Enclosing the natural occupation numbers of isocyanogen

Isocyanogen, CNCN, is linear, in the order C–N–C′–N′ along z. It has C–N = 1.19 Å, N–C′ = 1.31 Å and C′–N′ = 1.16 Å. Ĥ is the Coulomb Hamiltonian of 8 electrons (18 more are frozen) in 9 orbitals: 8σ² 9σ² 2π⁴ of Hartree–Fock (RHF) in cc-pVDZ, and the span of their 5 most occupied MP2 natural virtuals. Its rounded integrals define a finite-basis problem, not the continuum one. Energies are in mEh, with totals counted from E(RHF) = −184.574 Eh. The Fock levels are 8σ −606 (92% on N′), 9σ −548 (94% on C), 2π −477 (45% on N′), 3π 181 (54% on C), 4π 409 (37% on C′) and 10σ 944. Percentages are uncertified weights of orbitals on atoms and, below, of vectors in excitations i → a of the RHF determinant (only the largest are listed).

ψ is the lowest of 1386 ¹A₁ states (in C₂v), and n₁ ≥ … ≥ n₉ are the eigenvalues of its spin-summed one-electron density matrix. Given sharp floors L under its energy and β under the next level, bound them from the energies E and occupations of trial states φ: configuration interaction truncated by excitation rank. Bounds are rounded outwards. Widths are taken from the printed bounds; other table entries, intermediate steps and diagnostics use unrounded values.

As an exception, sums of occupations come from their rounded bounds. The margin (±) from Weyl's inequality is rounded up.

The second ¹A₁ level (89% 2π → 3π), rounded down, is β = 250. A verified Cholesky factorization of Ĥ − β plus a rank-one term proves that only ψ lies below it (this step needs the whole matrix, and is not timed below). A converged Temple bound gives L ≈ −104.670. By Eckart, the angle between φ and ψ has sin²θ ≤ (E − L)/(β − L). Half of any orbital's occupation is a probability, sin²α, and no measurement separates two states by more than their angle, so α moves by at most θ. By min–max this holds for each n_k.

CISDT lies 5.7010 above L, so θ ≤ arcsin √(5.7010/354.670) ≈ 0.1272. Its n₅ = 0.0396 has α = 0.1412, so ψ's lies between 2 sin²(0.1412 − θ) and 2 sin²(0.1412 + θ), in [0.0003, 0.1406]. Its n₄ = 1.9624 has α = 1.4332, so ψ's lies between 2 sin²(1.4332 − θ) and 2 sin²(1.4332 + θ), in [1.863, 2]. Weyl's inequality with the trace distance gives only n₅ = 0.0396 ± 0.254, which does not even prove it positive. The last column divides by the uncertified true n₅ = 0.0468.
φ | dimension | ms to find φ | E − L | θ ≤ | true θ (uncertified) | n₄ of φ | of ψ | n₅ of φ | of ψ | width/n₅
RHF | 1 | <0.1 | 105 | 0.575 | 0.27 | 2 | [1.409, 2] | 0 | [0, 0.591] | 13
CISD | 68 | 0.3 | 7.41 | 0.146 | 0.060 | 1.9652 | [1.850, 2] | 0.0371 | [0, 0.155] | 3.3
CISDT | 280 | 2 | 5.70 | 0.128 | 0.050 | 1.9624 | [1.863, 2] | 0.0396 | [0.0003, 0.1406] | 3.0
CISDTQ | 726 | 24 | 0.223 | 0.0251 | 0.0081 | 1.9564 | [1.940, 1.970] | 0.0463 | [0.032, 0.063] | 0.66
CISDTQ5 | 1128 | 100 | 0.113 | 0.0179 | 0.0055 | 1.9562 | [1.945, 1.967] | 0.0466 | [0.036, 0.059] | 0.49
CISDTQ56 | 1339 | 170 | 0.00190 | 0.00232 | 0.00064 | 1.9560 | [1.9546, 1.9574] | 0.0468 | [0.0454, 0.0483] | 0.062

With CISDTQ56's θ ≤ 0.00232:
occupation | φ's natural orbital | in φ | α | in ψ
n₁ | 98% 8σ | 1.9774 | 1.4642 | [1.9763, 1.9784]
n₂ | 98% 9σ | 1.9602 | 1.4293 | [1.9589, 1.9615]
n₃, n₄ | 100% 2π | 1.9560 | 1.4219 | [1.9546, 1.9574]
n₅, n₆ | 80% 3π | 0.0468 | 0.1536 | [0.0454, 0.0483]
n₇, n₈ | 80% 4π | 0.0212 | 0.1032 | [0.0202, 0.0222]
n₉ | 100% 10σ | 0.0143 | 0.0848 | [0.0135, 0.0152]

The weak occupations, from n₅ on, add up to [0.144, 0.157], while 8 less the others gives [0.145, 0.156]. Between 0.02 and 1.98, a common rule for choosing active orbitals, lie n₁ to n₈, and provably no others. Lowering L by 0.1 would widen n₅ to [0.037, 0.058], by 1 to [0.020, 0.085] and by 10 to [0, 0.198].

Varying N–C′, with new orbitals, CISDTQ56 gives:
N–C′ | E − L | β − L | θ ≤ | n₄ of φ | of ψ | n₅ of φ | of ψ
1.20 Å | 0.00211 | 315 | 0.00259 | 1.9487 (2π) | [1.9470, 1.9504] | 0.0547 (3π) | [0.0529, 0.0564]
1.31 Å | 0.00190 | 355 | 0.00232 | 1.9560 (2π) | [1.9546, 1.9574] | 0.0468 (3π) | [0.0454, 0.0483]
1.40 Å | 0.00173 | 382 | 0.00213 | 1.9596 (9σ) | [1.9584, 1.9609] | 0.0423 (3π) | [0.0410, 0.0436]

So n₅ falls at each step from 1.20 Å to 1.40 Å.